Spectral gap of a quantum graph with eight vertices and 15 wires

The wires are AB, AC, AD, AH, BC, BE, BG, CF, DE, DF, DG, EG, EH, FG, FH of length 1. The Hamiltonian is −d²/dx², with ψ continuous and outgoing slopes that add up to zero at each vertex, so λ₁ = 0. Bound the gap λ₂. Then enclose the next levels.

Bounds are rounded outwards (lower ones down, upper ones up). Percentages and ratios come from the printed bounds.

No single cut disconnects the graph, so rearrangement compares it with a ring of the same length 15: λ₂ ≥ 4π²/225 ≥ 0.175.

From above, take ψ linear on each wire, with A = 8, B = 4, C = 12, D = −6, E = −7, F = −1, G = −8, H = 0.

wire | ℓ | ∫ψ′² | ∫ψ | ∫ψ²
AB | 1 | 16 | 6 | 112/3
AC | 1 | 16 | 10 | 304/3
AD | 1 | 196 | 1 | 52/3
AH | 1 | 64 | 4 | 64/3
BC | 1 | 64 | 8 | 208/3
BE | 1 | 121 | −3/2 | 37/3
BG | 1 | 144 | −2 | 16
CF | 1 | 169 | 11/2 | 133/3
DE | 1 | 1 | −13/2 | 127/3
DF | 1 | 25 | −7/2 | 43/3
DG | 1 | 4 | −7 | 148/3
EG | 1 | 1 | −15/2 | 169/3
EH | 1 | 49 | −7/2 | 49/3
FG | 1 | 49 | −9/2 | 73/3
FH | 1 | 1 | −1/2 | 1/3
all | 15 | 920 | −2 | 1568/3

With its mean removed, λ₂ ≤ 920/(1568/3 − (−2)²/15) = 1150/653 ≤ 1.762.

On all such functions, ∫ψ′² − 1.5∫ψ² has the diagonal (2, 2, 1.5, 2, 2, 2, 2, 1.5) and the off-diagonals −1.25 for ℓ = 1. Of its pivots 2.00, 1.22, −2.67, 2.35, 2.27, 2.18, 1.84, 1.44, one is negative, so these functions' gap exceeds 1.5. The rest of a general ψ vanishes at the vertices, adds its energy without a cross term, and costs at least π². By Cauchy–Schwarz, 1/λ₂ ≤ 1/1.5 + 1/π², so λ₂ ≥ 1.302. Dividing the wires into equal elements, the same two arguments give:

length | nodes | lower | upper | width/upper | time
1 | 8 | 1.49 | 1.76 | 15% | 1 ms
1/2 | 23 | 1.539 | 1.602 | 3.9% | 1 ms
1/4 | 53 | 1.548 | 1.564 | 1.0% | 3 ms
1/8 | 113 | 1.5505 | 1.5544 | 0.25% | 7 ms

On a wire of length ℓ, a solution of energy k² is fixed by its end values, which allows an exact count. The number of levels below k² is Σ⌊kℓ/π⌋ plus the number of negative Gaussian pivots of the vertex matrix with diagonal Σ cot kℓ and off-diagonals −1/sin kℓ.

Here every kℓ is below π, so only the pivots count.

k | pivots, A to H | count
1.2454 | 1.35, 0.524, −6.56, 1.41, 1.21, 1.22, 0.0019, 0.774 | 1
1.2455 | 1.35, 0.524, −6.57, 1.41, 1.21, 1.22, −0.00048, 0.911 | 2

The count alone gives 1.55102 ≤ λ₂ ≤ 1.55128, and its lower bound is 8.9 times the first one.

The same count encloses the next levels, here beside Friedlander's lower bound (nπ/30)² and the levels ((n − 1)π/15)² of an interval, which are no bound in general.

n | Friedlander | interval | lower | upper
3 | 0.0986 | 0.175 | 1.890 | 1.891
4 | 0.175 | 0.395 | 2.097 | 2.099
5 | 0.274 | 0.702 | 2.557 | 2.559
6 | 0.394 | 1.10 | 3.538 | 3.539
7 | 0.537 | 1.58 | 4.546 | 4.548
8 | 0.701 | 2.15 | 5.998 | 6.000
9 | 0.888 | 2.81 | 9.869 | 9.870
10 | 1.09 | 3.55 | 9.869 | 9.870
11 | 1.32 | 4.39 | 9.869 | 9.870
12 | 1.57 | 5.31 | 9.869 | 9.870